Bounds on the lowest ²Σ⁺ and ⁴Σ⁺ levels of HeH₃²⁺ (line, R = 3 bohr)

Three electrons move in the continuum around fixed nuclei: He, H(1), H(2) and H(3) lie on a line in that order, with spacing R, where R = 3. In atomic units Ĥ = h₁ + h₂ + h₃ + 1/r₁₂ + 1/r₁₃ + 1/r₂₃, with h = −∇²/2 − 2/r_He − 1/r_H(1) − 1/r_H(2) − 1/r_H(3). Energies omit the nuclear repulsion, 2·1/3 + 2/3 + 1/6 + 2/6 + 2/9 ≈ 2.056. The point group is C∞v, of whose rotations about the z axis only multiples of 45° are used to sort the states. In each of the sectors ²Σ⁺ (totally symmetric) and ⁴Σ⁺, the levels are E₀ ≤ E₁ ≤ …, with each multiplet counted once. Enclose E₀.

Bounds are rounded outwards (lower ones and ρ down, upper ones up). Percentage gaps come from the printed numbers.

The simplest bound unites the centres. With the hydrogen-like g_A = −∇²/2 − 5/r_A, h = (2/5)g_He + (1/5)g_H(1) + (1/5)g_H(2) + (1/5)g_H(3), so dropping the repulsion and filling each g's shells gives at least −28.125 for doublets (1s² 2s) and −18.75 for quartets (1s 2s 2p). The states of h below −0.601 are counted by the eigenvalues above 1 of its Birman–Schwinger kernel. Expanding that in 2024 Sturmians, with a bound on the rest, shows that eigenvalue number 24 is at most 0.997, so there are only 23: 9×σ + 5×π + 2×δ. Gaussian orbitals |i⟩ approximate those, and 5×σ + 2×π more allow for correlation. Bounds on their residuals prove h ≥ Σ eᵢ|i⟩⟨i| − 0.601(1 − P), where P projects on all 32. These are the main ones used below, with their radius about the centre of charge, their mean inverse distance from each kind of centre (which shows where they sit) and their e:

orbital | √⟨r²⟩ | ⟨1/r_He⟩ | ⟨1/r_H(1)⟩ | ⟨1/r_H(2)⟩ | ⟨1/r_H(3)⟩ | e
1σ | 3.66 | 2.00 | 0.34 | 0.17 | 0.11 | −2.6337
2σ | 1.84 | 0.34 | 0.97 | 0.43 | 0.19 | −1.6664
3σ | 3.07 | 0.22 | 0.43 | 0.89 | 0.37 | −1.4645
4σ | 4.97 | 0.17 | 0.24 | 0.42 | 0.90 | −1.1886
1π | 3.5 | 0.46 | 0.38 | 0.21 | 0.13 | −1.1151
5σ | 3.5 | 0.48 | 0.52 | 0.33 | 0.23 | −1.0017
1δ | 4.3 | 0.25 | 0.28 | 0.21 | 0.14 | −0.7413

Without repulsion a configuration has its bare energy, the sum of its e. Bazley's projection restores part of the repulsion: by Cauchy–Schwarz, 1/r₁₂ is at least the operator that is (Q r₁₂ Q)⁻¹ on a set Q of orbital pairs and 0 elsewhere. One use of it is to split Ĥ into pairs, as half the sum of hᵢ + hⱼ + 2/rᵢⱼ. Each term is then above −3.834 (³Σ⁺) as a triplet and −3.835 (¹Σ⁺) as a singlet. That gives (3/4)(−3.834 − 3.835) ≥ −5.752 for doublets, which have on average 3/2 pairs of each kind, and (3/2)(−3.834) ≥ −5.751 for quartets, whose three pairs are all triplets. With the three projected repulsions kept together, a state with an electron outside P is only known to lie above the other two electrons' bound plus that electron's −0.601. That is a ceiling on the bounds, at −4.268 − 0.601 = −4.869 for doublets and −4.029 − 0.601 = −4.630 for quartets. With all pairs in Q, the sectors with the lowest bounds are:

sector | lowest configuration | bare | configurations | E₀ ≥
²Σ⁺ | (1σ)² 2σ | −2.6337 − 2.6337 − 1.6664 = −6.9338 | 1750 | −5.461
²Π | (1σ)² 1π | −2.6337 − 2.6337 − 1.1151 = −6.3825 | 2163 | −4.879
²Δ | (1σ)² 1δ | −2.6337 − 2.6337 − 0.7413 = −6.0087 | 1284 | ceiling
⁴Σ⁺ | 1σ 2σ 3σ | −2.6337 − 1.6664 − 1.4645 = −5.7646 | 714 | −5.006
⁴Π | 1σ 2σ 1π | −2.6337 − 1.6664 − 1.1151 = −5.4152 | 1008 | ceiling
⁴Δ | 1σ 2σ 1δ | −2.6337 − 1.6664 − 0.7413 = −5.0414 | 576 | ceiling
⁴Σ⁻ | 1σ (1π)² | −2.6337 − 1.1151 − 1.1151 = −4.8639 | 476 | ceiling

The next bare energies in ²Σ⁺ are (1σ)² 3σ at −6.7319, (1σ)² 4σ at −6.4560 and (1σ)² 5σ at −6.2691. The next bare energies in ⁴Σ⁺ are 1σ 2σ 4σ at −5.4887, 1σ 2σ 5σ at −5.3018 and 1σ 3σ 4σ at −5.2868. With Q limited to pairs of the lowest orbitals (63 s in all), the ceiling and the first two levels' bounds are:

orbitals | ²Σ⁺ ceiling | E₀ ≥ | E₁ ≥ | ⁴Σ⁺ ceiling | E₀ ≥ | E₁ ≥
2 | −4.954 | −5.818 | −5.563 | −4.700 | −5.488 | −5.287
3 | −4.953 | −5.549 | −5.541 | −4.635 | −5.222 | −5.075
4 | −4.953 | −5.548 | −5.354 | −4.634 | −5.035 | −5.031
7 | −4.942 | −5.536 | −5.337 | −4.634 | −5.021 | −5.000
11 | −4.930 | −5.525 | −5.326 | −4.632 | −5.016 | −4.826
23 | −4.928 | −5.522 | −5.322 | −4.632 | −5.013 | −4.821
27 | −4.895 | −5.487 | −5.287 | −4.631 | −5.009 | −4.817
32 | −4.869 | −5.461 | −5.259 | −4.630 | −5.006 | −4.814

For a normalized ψ of K symmetrized correlated Gaussians, λ = ⟨Ĥ⟩ is an upper bound and r = (Ĥ − λ)ψ is the residual. If λ < ρ ≤ E₁, then (Ĥ − E₀)(Ĥ − ρ) ≥ 0, which gives Temple's E₀ ≥ λ − ‖r‖²/(ρ − λ). Even with half its kinetic energy, h is certified to stay above −6. So with T the electrons' kinetic energy and any s > 0, Ĥ + c ≥ (T + s)/2 for c = 18 + s/2. Dividing the product by Ĥ + c discounts the residual's short wavelengths, and gives the weighted bound E₀ ≥ λ − μ(ρ + c)/(ρ − λ) for a certified μ ≥ 2⟨r|(T + s)⁻¹|r⟩. Both norms are rounded up far enough to cover the rounding of λ.

²Σ⁺ has ρ = −5.259, s = 5 and c = 20.5:

K | λ | ‖r‖² | μ | Temple's bound | weighted bound | seconds
4 | −5.237 | 5.11 | 0.0977 | no bound | no bound | 0.3
8 | −5.276 | 4.48 | 0.0648 | −268.9 | −63.372 | 0.7
16 | −5.315 | 3.04 | 0.0313 | −59.7 | −13.834 | 1.6
32 | −5.331 | 2.25 | 0.0134 | −36.6 | −8.168 | 4.4
64 | −5.338 | 1.24 | 0.00423 | −21.1 | −6.155 | 14
128 | −5.339 | 0.630 | 0.000935 | −13.22 | −5.518 | 53
256 | −5.3402 | 0.305 | 0.000219 | −9.10 | −5.3814 | 200

In the last row ρ − λ = 0.0812, so the weighted bound subtracts 0.000219·15.241/0.0812 ≤ 0.0412.

⁴Σ⁺ has ρ = −4.814, s = 5 and c = 20.5:

K | λ | ‖r‖² | μ | Temple's bound | weighted bound | seconds
4 | −4.825 | 5.17 | 0.153 | −474.9 | −223.003 | 0.3
8 | −4.905 | 3.64 | 0.0765 | −45.0 | −18.092 | 0.8
16 | −4.945 | 2.41 | 0.0294 | −23.4 | −8.466 | 2.0
32 | −4.964 | 1.91 | 0.0144 | −17.7 | −6.470 | 4.7
64 | −4.971 | 1.01 | 0.00470 | −11.41 | −5.441 | 14
128 | −4.973 | 0.534 | 0.00111 | −8.34 | −5.083 | 53
256 | −4.9740 | 0.305 | 0.000253 | −6.89 | −4.9989 | 200

In the last row ρ − λ = 0.1600, so the weighted bound subtracts 0.000253·15.686/0.1600 ≤ 0.0249.

Here are the lower bounds together. In brackets is each one's gap to the best upper bound, relative to the ionization energy (the ion's ground energy, from a separate trial function, less this level's upper bound: −4.161 + 5.340 = 1.179 for ²Σ⁺) and the mean electron repulsion (0.700 for ⁴Σ⁺).

method | ²Σ⁺ | ⁴Σ⁺
united centres | −28.125 (1933%) | −18.75 (1968%)
bare | −6.9338 (135%) | −5.7646 (113%)
pairs | −5.752 (35%) | −5.751 (111%)
Bazley, 32 orbitals | −5.461 (10%) | −5.006 (4.6%)
Temple | −9.10 (319%) | −6.89 (274%)
weighted | −5.3814 (3.5%) | −4.9989 (3.6%)
E₀ ∈ | [−5.3814, −5.3402] | [−4.9989, −4.9740]

⁴Σ⁺ − ²Σ⁺ is in [0.3413, 0.4074], and the first row whose bound on ⁴Σ⁺ proves that order is "Bazley, 32 orbitals". Adding at least 2.055 for the centres puts ²Σ⁺ above −3.327, at least 0.020 above separated ground-state He + H + H⁺ + H⁺ (at most −(2 − 5/16)² − 1/2 ≤ −3.347, by a screened 1s² trial function). Adding at least 2.055 for the centres puts ⁴Σ⁺ above −2.944, at least 0.056 above separated ground-state He⁺ + H + H + H⁺ (−2 − 1/2 − 1/2 = −3). The lowest doublet is ²Σ⁺, as the same methods give ²Π ≥ −4.879 and at least −4.869 in every other sector. The lowest quartet is ⁴Σ⁺, as the same methods give at least −4.630 in every other sector. The last trial functions have these means, which are not bounds (Σ runs over the electrons or their pairs, and equivalent centres are averaged):

state | kinetic energy | r₁₂ | Σ1/rᵢⱼ | Σ1/r_He | Σ1/r_H(1) | Σ1/r_H(2) | Σ1/r_H(3)
²Σ⁺ | 3.337 | 4.62 | 1.265 | 3.482 | 1.098 | 1.243 | 0.638
⁴Σ⁺ | 3.092 | 5.24 | 0.700 | 2.474 | 1.609 | 1.254 | 0.955